Ground state of a quantum graph with one independent loop and five Dirichlet ends

The wires are AB, AC, CD, CE, DF, EG, EH, GI, HI, HJ, HK, IL, AO, DO, GO, KO, KO of length 1. On each, the Hamiltonian is −d²/dx². At an end marked O, ψ = 0. At the vertices A to L, ψ is continuous and its outgoing slopes add up to zero. Bound the lowest level λ₁.

Bounds are rounded outwards (lower ones down, upper ones up), and the tabulated energies are rounded up. Gaps come from the printed bounds.

The total length is 17, and cutting AB, DF, HJ or IL would isolate a part from O, so rearrangement onto an interval with one free end gives λ₁ ≥ π²/1156 ≥ 0.00853.

The torsion function w solves −w″ = 1. Its vertex values, named after the vertices, obey Σ(own − neighbour's)/ℓ = Σℓ/2, summed over a vertex's wires, of lengths ℓ:

6A − 2B − 2C = 3
−2A + 2B = 1
−2A + 6C − 2D − 2E = 3
−2C + 6D − 2F = 3
−2C + 6E − 2G − 2H = 3
−2D + 2F = 1
−2E + 6G − 2I = 3
−E + 4H − I − J − K = 2
−2G − 2H + 6I − 2L = 3
−2H + 2J = 1
−2H + 6K = 3
−2I + 2L = 1

So (A, B, C, D, E, F, G, H, I, J, K, L) = (539, 626, 730, 539, 851, 626, 689, 873, 955, 960, 378, 1042)/174.

wire | ℓ | w, with x from the first end | maximum | ∫w | ∫w²
AB | 1 | 539/174 + x − x²/2 | 3.598 at B | 3.431 | 11.79
AC | 1 | 539/174 + 139x/87 − x²/2 | 4.195 at C | 3.730 | 14.01
CD | 1 | 365/87 − 52x/87 − x²/2 | 4.195 at C | 3.730 | 14.01
CE | 1 | 365/87 + 104x/87 − x²/2 | 4.891 at E | 4.626 | 21.45
DF | 1 | 539/174 + x − x²/2 | 3.598 at F | 3.431 | 11.79
EG | 1 | 851/174 − 25x/58 − x²/2 | 4.891 at E | 4.509 | 20.40
EH | 1 | 851/174 + 109x/174 − x²/2 | 5.087 at x = 109/174 | 5.037 | 25.38
GI | 1 | 689/174 + 353x/174 − x²/2 | 5.489 at I | 4.807 | 23.31
HI | 1 | 291/58 + 169x/174 − x²/2 | 5.489 at x = 169/174 | 5.336 | 28.50
HJ | 1 | 291/58 + x − x²/2 | 160/29 at J | 5.351 | 28.65
HK | 1 | 291/58 − 68x/29 − x²/2 | 5.017 at H | 3.678 | 14.20
IL | 1 | 955/174 + x − x²/2 | 5.989 at L | 5.822 | 33.92
AO | 1 | 539/174 − 226x/87 − x²/2 | 3.098 at A | 1.632 | 3.47
DO | 1 | 539/174 − 226x/87 − x²/2 | 3.098 at D | 1.632 | 3.47
GO | 1 | 689/174 − 301x/87 − x²/2 | 3.960 at G | 2.063 | 5.56
KO | 1 | 63/29 − 97x/58 − x²/2 | 63/29 at K | 1.170 | 1.76
KO | 1 | 63/29 − 97x/58 − x²/2 | 63/29 at K | 1.170 | 1.76

For a positive function, the least value of −w″/w is a lower bound (Barta), so λ₁ ≥ 1/max w ≥ 0.1669. As a trial state, w gives λ₁ ≤ ∫w/∫w² ≈ 61.16/263.4, at most 0.2322.

Grounding one more vertex (ψ = 0 there) gives a lowest level of at most λ₂. The new torsion function peaks at 5.536 for A, 5.778 for B, 4.780 for C, 5.536 for D, 3.306 for E, 5.778 for F, 7/2 for G, 121/42 for H, 3.117 for I, 13/3 for J, 61/12 for K and 3.960 for L. With H grounded it has A = 50/21, B = 121/42, C = 58/21, D = 50/21, E = 85/42, F = 121/42, G = 38/21, I = 40/21, J = 1/2, K = 1/2, L = 101/42 and peaks at B and at F, so Barta gives λ₂ ≥ 0.347.

With more digits, the energy of w is 61.1552/263.435 ≈ 0.23215, and its variance is 17/263.435 − 0.23215² ≈ 0.01064. Temple's bound is 0.23215 − 0.01064/(0.347 − 0.23215), so λ₁ ≥ 0.1395, no better than Barta's 0.1669. Each further step solves −v″ = w and replaces w by v. The table gives its energy and variance, and Temple's bound both with λ₂ ≥ 0.347 and with λ₂ ≥ 0.508, which an exact count of levels proves.

step | upper | variance | lower, with 0.347 | with 0.508 | smaller gap/upper | time so far
1 | 0.23215 | 0.01064 | 0.1395 | 0.1935 | 17% | <1 ms
2 | 0.2260 | 0.00032 | 0.2233 | 0.2248 | 0.53% | 3 ms
3 | 0.22516 | 5.75×10⁻⁵ | 0.22468 | 0.22495 | 0.093% | 6 ms
4 | 0.2249947 | 1.12×10⁻⁵ | 0.224902 | 0.224955 | 0.018% | 9 ms